Testing a 2-RDM bound against second-order perturbation theory: one Cl–O σ bond and two lone pairs of chlorine peroxide

Chlorine peroxide (Cl₂O₂, SMILES ClOOCl, with its heavy atoms numbered from the left). Bond lengths in Å: Cl1–O2 1.74. We keep 6 electrons in 6 localized RHF/6-31G orbitals, and freeze the other 44. Filled in the mean field: 1 = s(Cl1), 2 = σ(Cl1–O2), 3 = p(Cl1). Empty: 4 = σ*(Cl1–O2), 5 = outer p(Cl1), 6 = outer s(Cl1). Outer orbitals lie beyond the valence shells.

H = Σ h_pq E_pq + ½ Σ (pq|rs)(E_pq E_rs − δ_qr E_ps), where E_pq = a_p†a_q + b_p†b_q, and a and b annihilate up and down electrons. Our bounds are for this finite model, defined by these rounded integrals, with h_pq = h_qp, (pq|rs) = (qp|rs) = (rs|pq) and all others zero. Repulsion integrals under 10 were replaced by their mean field. All energies are in millihartree.
h11 = −3362, h22 = −3049, h33 = −2778, h44 = −2437, h55 = −1562, h66 = −1609, h12 = −249, h14 = −112, h16 = 355, h23 = −9, h24 = −247, h26 = −60, h35 = 443, h45 = −1, h46 = −98, h56 = 3
(11|11) = 601, (11|22) = 394, (11|33) = 533, (11|44) = 430, (11|55) = 409, (11|66) = 427, (22|22) = 651, (22|33) = 391, (22|44) = 556, (22|55) = 318, (22|66) = 311, (33|33) = 536, (33|44) = 405, (33|55) = 410, (33|66) = 390, (44|44) = 523, (44|55) = 328, (44|66) = 332, (55|55) = 353, (55|66) = 331, (66|66) = 356
(12|12) = 35, (13|13) = 114, (14|14) = 65, (15|15) = 29, (16|16) = 57, (23|23) = 16, (24|24) = 174, (26|26) = 10, (34|34) = 21, (35|35) = 70, (36|36) = 22, (46|46) = 19, (56|56) = 58
(11|14) = −27, (11|16) = −113, (11|24) = 115, (11|26) = 18, (11|35) = −124, (11|46) = 19, (22|12) = 41, (22|14) = 71, (22|16) = −39, (22|24) = −104, (22|35) = −63, (22|46) = 50, (33|12) = 17, (33|14) = 11, (33|16) = −82, (33|24) = 92, (33|26) = 12, (33|35) = −111, (33|46) = 14, (44|12) = 19, (44|14) = 39, (44|16) = −54, (44|24) = −60, (44|26) = −10, (44|35) = −74, (44|46) = 41, (55|16) = −48, (55|24) = 58, (55|35) = −58, (66|12) = −12, (66|14) = −26, (66|16) = −49, (66|24) = 60, (66|35) = −53
(12|14) = 45, (12|24) = 10, (13|15) = −42, (13|23) = 15, (13|34) = 15, (13|45) = −13, (13|56) = 66, (14|16) = 10, (14|24) = −19, (15|36) = 18, (15|56) = −14, (16|24) = −34, (16|26) = −10, (16|35) = 52, (16|46) = −13, (23|34) = 17, (24|26) = 21, (24|35) = −37, (24|46) = −27, (36|56) = 11

To see why a bound on the energy E of the lowest singlet is loose, we weaken the correlation. Let F = Σ ε_p n_p, where ε is the diagonal of the Fock matrix, and replace H by F + λ(H − F). Does the bound get the energy right to second order in λ, and which conditions make it do so? The variational 2-RDM (two-electron reduced density matrix) lower bound, or bootstrap, is a semidefinite program. Its unknowns are the one- and two-body moments (expectation values), and it minimizes ⟨H⟩ under conditions that the true state meets. The moments that it finds, the minimizer, need not be those of any state. They can be taken real, and averaged over spin rotations. We start with the sum rules ⟨N⟩ = 6, ⟨E_pq N⟩ = 6⟨E_pq⟩ and ⟨S²⟩ = 0, and with ⟨O†O⟩ ≥ 0 for every O that removes two electrons (the P condition), adds two (Q) or moves one (G). At each step we try further conditions, shortlist them by their results, and from that list keep the cheapest that gains at least nine tenths as much as the best, as λ → 0 when we aim at weak coupling and otherwise at λ = 1.

For orbital 1, say, α1 = a1†a1, β1 = b1†b1, α1′ = 1 − α1, n1 = E11, m1 = 2 − n1, S1 is its spin, and z1, s1 and d1 project on zero, single and double occupation. A configuration lists the number of electrons in each orbital. The upper bound comes from a trial state, here the lowest singlet eigenvector, at −11690.955. Its main configurations, with their weights rounded down, are 222000 96.8%, 202200 2.0%, 112200 0.26%, 121011 0.16%, 220020 0.15%, 022200 0.12%. Numbers are computed in floating point unless they are called proved. Proved bounds are rounded outwards. Unproved energies and gains can be off by 1 in their last digit, as we round them so that they add up. Working uses the printed numbers, an expectation value given without working uses the unrounded moments, and a 0 may be a small number rounded.

The ε_p = h_pp + Σ_i [2(pp|ii) − (pi|pi)], summed over filled i, are −1056, −879, −524, 85, 613 and 558. The mean-field determinant has ⟨H⟩ = −11648.
Second-order perturbation theory lowers the energy by λ² times the sum over excitations of a squared matrix element divided by the rise in F. That is 174²/1928 ≈ 15.70 for 22→44, 4(18² − 18·52 + 52²)/2751 ≈ 3.04 for 13→56, 4·37²/2101 ≈ 2.61 for 23→45, 70²/2274 ≈ 2.15 for 33→55, 65²/2282 ≈ 1.85 for 11→44, 4·34²/2578 ≈ 1.79 for 12→46, 57²/3228 ≈ 1.01 for 11→66, 2·21²/2401 ≈ 0.37 for 22→46 and 1.36 for the rest, which add up to 29.88.

At λ = 1, ½ and ¼, the lowest singlet's energy less the determinant's, divided by λ², is −42.955, −34.798 and −32.082. The gaps that P, Q and G leave, divided by λ², are 1.794, 1.225 and 1.064. Their limit as λ → 0 comes from another semidefinite program, for the first- and second-order changes in the moments, and is 0.970. It isn't zero, so P, Q and G get even the second-order energy wrong.

Step 1. We aim at weak coupling, and look at λ = ¼, with the lowest eigenvector there as the trial state. We show a few of the moments, rounded, in units of 10⁻⁶. We mostly pick ones that differ a lot from the trial state's, or that a test below depends on.
moment | meaning | trial state | minimizer
d4 | σ*(Cl1–O2) doubly occupied | 708 | 719
n4 | electrons in σ*(Cl1–O2) | 1554 | 1530
m1m3 | holes in s(Cl1) times holes in p(Cl1) | 76 | 239
n4n6 | electrons in σ*(Cl1–O2) times electrons in outer s(Cl1) | 59 | 214
S2·S3 | spin correlation of σ(Cl1–O2) and p(Cl1) | 0 | −39
E51² | a pair from s(Cl1) to outer p(Cl1) | −4521 | −7780
E61E53 | electrons from s(Cl1) to outer s(Cl1) and from p(Cl1) to outer p(Cl1) | −16231 | −18336
Against the trial state, the minimizer changes the terms of H that move no electrons by +0.068. Among the others, it saves most on moving two electrons from s(Cl1) and p(Cl1) to outer p(Cl1) and outer s(Cl1) (−0.058), then a pair from s(Cl1) to outer p(Cl1) (−0.024), then a pair from s(Cl1) to σ*(Cl1–O2) (−0.023).
With K = n4 + n5 + n6 electrons excited, ⟨K(K − 1)⟩/⟨K⟩ would be 1 for double excitations alone. It is 1.00 in the trial state and 1.42 in the minimizer, whose excitations come in larger bunches.

To leading order, a double excitation's probability is the square of its amplitude, the moment that moves two electrons from given filled to given empty spin orbitals. So the sum of those squares, divided by half the number of excited electrons, should be at most 1 to that order. It is 0.999 in the trial state and 1.061 in the minimizer, which gets more amplitude than it pays for in excited electrons.

To find the numbered tests, we scan thousands of simple inequalities at the minimizer, and pick a few that it breaks, favouring short ones with a large estimated gain.

(1) W = 3 S2·S4 − S3·S4 vanishes unless σ*(Cl1–O2) has an unpaired electron. If only orbital 2 has one too, W ≥ −9/4, and if only 3 has, W ≥ −¼. If both have, W is ½ in the quartet and −½ ± ½√13 in the doublets. So, rounding down, W ≥ −(19/8) s4.
⟨(19/8) s4 + 3 S2·S4 − S3·S4⟩ = (19/8)(93) + 3(−80) − 26 ≈ −45, which is impossible. The trial state gives 48.

(2) An odd number of electrons in σ(Cl1–O2) leaves a net spin. With Y = m2 − 1 and T = S2 + 2 S4, Y + 2Tz is odd, so its square is at least 1, and averaging over rotations gives 3Y² + 4T² ≥ 3.
⟨Y²⟩ = ⟨1 − m2 + 2 z2⟩ = 1000000 − 1431 + 2(638) = 999845
⟨T²⟩ = ⟨¾ s2 + 3 s4 + 4 S2·S4⟩ = ¾(155) + 3(93) + 4(−80) ≈ 75
⟨3Y² + 4T² − 3⟩ = 3(999845) + 4(75) − 3000000 = −165, which is impossible. The trial state gives 161.

Erdahl's T1 condition is ⟨O†O + OO†⟩ ≥ 0 for any sum O of products of three annihilators. The three-body terms cancel. T2 is like T1, but for products of a creator followed by two annihilators. T2′ extends T2 by letting each of its two squares add its own single annihilators, on any of the same orbitals, to O. Braces limit O to some orbitals. Three sets in braces give the orbitals for each of O's three factors. Doublet or quartet limits O to that spin. We can ask that a few orbitals have a positive reduced density matrix, with only the electron numbers and spins that the other orbitals can complete. Its higher moments are new unknowns, shared with any other condition on those orbitals.
A condition's cost is its number of Lagrange multipliers: one for an equation or inequality, and r(r + 1)/2 for each spin block with r rows, which makes 2034 for P, Q and G.
Several candidates are chosen in advance, with each factor on all the filled or all the empty orbitals. They include two blocks of T2′ that we already expect, together, to get the second order right. To search for good orbitals for another condition, we estimate the gains of many choices at the λ that we look at, solve with up to three of the most promising, and list the best at that λ. Other candidates may just take the orbitals of a numbered test. In all we solve with 17 conditions, and list 12.
condition | cost | gap/λ² at 1 | at ½ | at ¼ | as λ → 0
(2) for every choice of orbitals | 30 | 1.794 | 1.209 | 1.032 | 0.926
density matrix of {2,3,4} | 105 | 1.762 | 1.186 | 1.027 | 0.933
T1 on {1,2,3}{4,5,6}{4,5,6} | 423 | 1.660 | 0.965 | 0.776 | 0.679
T2 on {1,2,3}†{4,5,6}{4,5,6} | 423 | 1.794 | 1.225 | 1.064 | 0.970
T2 on {1,2,6} | 423 | 1.683 | 1.019 | 0.850 | 0.755
T1 on {1,3,4}{1,2,3,6}{2,3,4,6} | 796 | 1.204 | 0.710 | 0.600 | 0.539
T2′ on {1,2,3}†{4,5,6}{4,5,6} | 825 | 1.296 | 0.424 | 0.223 | 0.125
T2′ on {4,5,6}†{1,2,3}{1,2,3} | 825 | 1.588 | 0.775 | 0.562 | 0.472
T2′ on {1,2,4}†{1,2}{1,4,6} | 981 | 1.224 | 0.764 | 0.664 | 0.604
T2′ on {1,2,3}†{4,5,6}{4,5,6} plus T2′ on {4,5,6}†{1,2,3}{1,2,3} | 1650 | 1.238 | 0.345 | 0.132 | 0.000
T2 on {1,2,3}†{1,2,3}{4,5,6} | 1863 | 1.473 | 0.674 | 0.497 | 0.412
doublet T1 | 2485 | 0.405 | 0.177 | 0.131 | 0.111
The cheapest that gets the second order right, to these digits, is T2′ on {1,2,3}†{4,5,6}{4,5,6} plus T2′ on {4,5,6}†{1,2,3}{1,2,3}. We keep T2′ on {1,2,3}†{4,5,6}{4,5,6} plus T2′ on {4,5,6}†{1,2,3}{1,2,3}.

Step 2. We aim at full strength, and look at λ = 1. The unit is now 10⁻⁴.
moment | meaning | trial state | minimizer
m1n4 | holes in s(Cl1) times electrons in σ*(Cl1–O2) | 117 | 142
m1n6 | holes in s(Cl1) times electrons in outer s(Cl1) | 46 | 78
m3n4 | holes in p(Cl1) times electrons in σ*(Cl1–O2) | 33 | 87
n4n5 | electrons in σ*(Cl1–O2) times electrons in outer p(Cl1) | 16 | 70
E61E53 | electrons from s(Cl1) to outer s(Cl1) and from p(Cl1) to outer p(Cl1) | −752 | −796
Against the trial state, the minimizer changes the terms of H that move no electrons by +2.52. Among the others, it saves most on moving two electrons from s(Cl1) and p(Cl1) to outer p(Cl1) and outer s(Cl1) (−0.50), then two electrons from σ(Cl1–O2) and p(Cl1) to σ*(Cl1–O2) and outer p(Cl1) (−0.41), then an electron from σ(Cl1–O2) to σ*(Cl1–O2) (−0.40).
⟨K(K − 1)⟩/⟨K⟩ is 1.32, against 1.01 in the trial state.

(3) This tests the amplitude for moving two electrons from s(Cl1) and σ*(Cl1–O2) to p(Cl1) and outer p(Cl1) with the T1 operators u = a1a4a6, v = a3a5a6 and w = a1a2a4, writing (u,v) for ⟨u†v + vu†⟩.
(u,u) = ⟨α1α4α6 + α1′α4′α6′⟩ = ⟨½ m1 − ¼ m1n4 − ¼ m1n6 + ¼ n4n6 + ⅓ S1·S4 + ⅓ S1·S6 + ⅓ S4·S6⟩ = ½(100) − ¼(142) − ¼(78) + ¼(35) + ⅓(0) + ⅓(−13) + ⅓(−5) = −2.25, which is already impossible
(v,v) = ⟨α3α5α6 + α3′α5′α6′⟩ = ⟨½ m3 − ¼ m3n5 − ¼ m3n6 + ¼ n5n6 + ⅓ S3·S5 + ⅓ S3·S6 + ⅓ S5·S6⟩ = ½(90) − ¼(119) − ¼(40) + ¼(42) + ⅓(−20) + ⅓(3) + ⅓(−5) ≈ 8.4
(w,w) = ⟨α1α2α4 + α1′α2′α4′⟩ = ⟨½ n4 + ¼ m1m2 − ¼ m1n4 − ¼ m2n4 + ⅓ S1·S2 + ⅓ S1·S4 + ⅓ S2·S4⟩ = ½(534) + ¼(71) − ¼(142) − ¼(916) + ⅓(−23) + ⅓(0) + ⅓(−13) = 8.25
(u,v) = ⟨a3†a5†a4a1⟩ = ⟨⅙ E31E54 − ⅙ E51E34⟩ = ⅙(16) − ⅙(−7) ≈ 3.8
(u,w) = ⟨a6†a2α1′ − a6†a2α4⟩ = ⟨⅙ E62m1 − ⅙ E62n4 + ⅙ E61E12 + ⅙ E42E64⟩ = ⅙(0) − ⅙(3) + ⅙(5) + ⅙(12) ≈ 2.3
(v,w) = 0
For O = 5u − 2v − w, (O,O) = 25(−2.25) + 4(8.4) + 8.25 − 20(3.8) − 10(2.3) + 4(0) ≈ −113, which is impossible. The trial state gives 68. Mixing in 113/181 ≈ 62% of the trial state would repair it, so alone it can close at most that much of the gap.

We solve with 10 conditions, and list 5.
condition | cost | gap/λ² at 1 | at ½ | at ¼ | as λ → 0
(3) alone | 1 | 1.219 | 0.342 | 0.131 | 0.000
T1 on {1,2,3}{4,5,6}{4,5,6} | 423 | 1.169 | 0.324 | 0.124 | 0.000
T2 on {1,2,4} | 423 | 1.107 | 0.314 | 0.122 | 0.000
density matrix of {1,2,4,6} | 860 | 0.590 | 0.162 | 0.065 | 0.000
quartet T2 on {1,2,4}†{1,3,4,5,6}{2,3,4,5,6} | 1035 | 0.749 | 0.226 | 0.092 | 0.000
We keep the density matrix of {1,2,4,6}.

Step 3. We aim at full strength, and look at λ = 1.
moment | meaning | trial state | minimizer
m2m3 | holes in σ(Cl1–O2) times holes in p(Cl1) | 16 | 53
m3n4 | holes in p(Cl1) times electrons in σ*(Cl1–O2) | 33 | 76
n4n5 | electrons in σ*(Cl1–O2) times electrons in outer p(Cl1) | 16 | 59
E53² | a pair from p(Cl1) to outer p(Cl1) | −805 | −847
E42E53 | electrons from σ(Cl1–O2) to σ*(Cl1–O2) and from p(Cl1) to outer p(Cl1) | 688 | 739
Against the trial state, the minimizer changes the terms of H that move no electrons by +1.28. Among the others, it saves most on moving two electrons from σ(Cl1–O2) and p(Cl1) to σ*(Cl1–O2) and outer p(Cl1) (−0.37), then a pair from p(Cl1) to outer p(Cl1) (−0.29), then an electron from σ(Cl1–O2) to σ*(Cl1–O2) (−0.19).
⟨K(K − 1)⟩/⟨K⟩ is 1.17, against 1.01 in the trial state.

We solve with 7 conditions, and list 6.
condition | cost | gap/λ² at 1 | at ½ | at ¼ | as λ → 0
quartet T1 | 210 | 0.554 | 0.155 | 0.062 | 0.000
T1 on {1,2,3}{4,5,6}{4,5,6} | 423 | 0.566 | 0.153 | 0.060 | 0.000
T1 on {1,2,3}{1,2,3}{4,5,6} | 423 | 0.512 | 0.141 | 0.057 | 0.000
T2 on {4,5,6}†{1,2,3}{4,5,6} | 1863 | 0.575 | 0.151 | 0.059 | 0.000
all of T1 | 2695 | 0.237 | 0.063 | 0.022 | 0.000
T2 on {1,2,3,4,5}†{2,3,4}{2,4,5} | 2950 | 0.540 | 0.154 | 0.061 | 0.000
We keep all of T1.

In one more step we find no promising test that differs much from the earlier ones. We solve with 5 conditions, but the one that we would keep narrows the gap at λ = 1 by under 1%. We stop without it.

At λ = 1 the gap is now 0.237, and the error in the second-order energy has gone from 0.970 to 0.000. Leaving out each addition in turn would lose 0.046, 0.055 and 0.353 at λ = 1. For comparison, P, Q and G would leave 0.405 with all of T1 at a cost of 2695, or 0.020 with all of T2′ at a cost of 30201.

For the conditions that we kept, the Lagrange multipliers write H as a constant plus terms with nonnegative expectation values (a sum-of-squares certificate, too long to print). Rounding them and the trial state, checking in exact arithmetic and rounding the result outwards proves −11691.193 ≤ E ≤ −11690.955.
Evaluating the certificate in the trial state shows where the remaining gap is, rounded so as to add up: 0.011 in P, 0.009 in Q, 0.076 in G, 0.030 in T2′ on {1,2,3}†{4,5,6}{4,5,6} plus T2′ on {4,5,6}†{1,2,3}{1,2,3}, 0.027 in the density matrix of {1,2,4,6} and 0.084 in all of T1.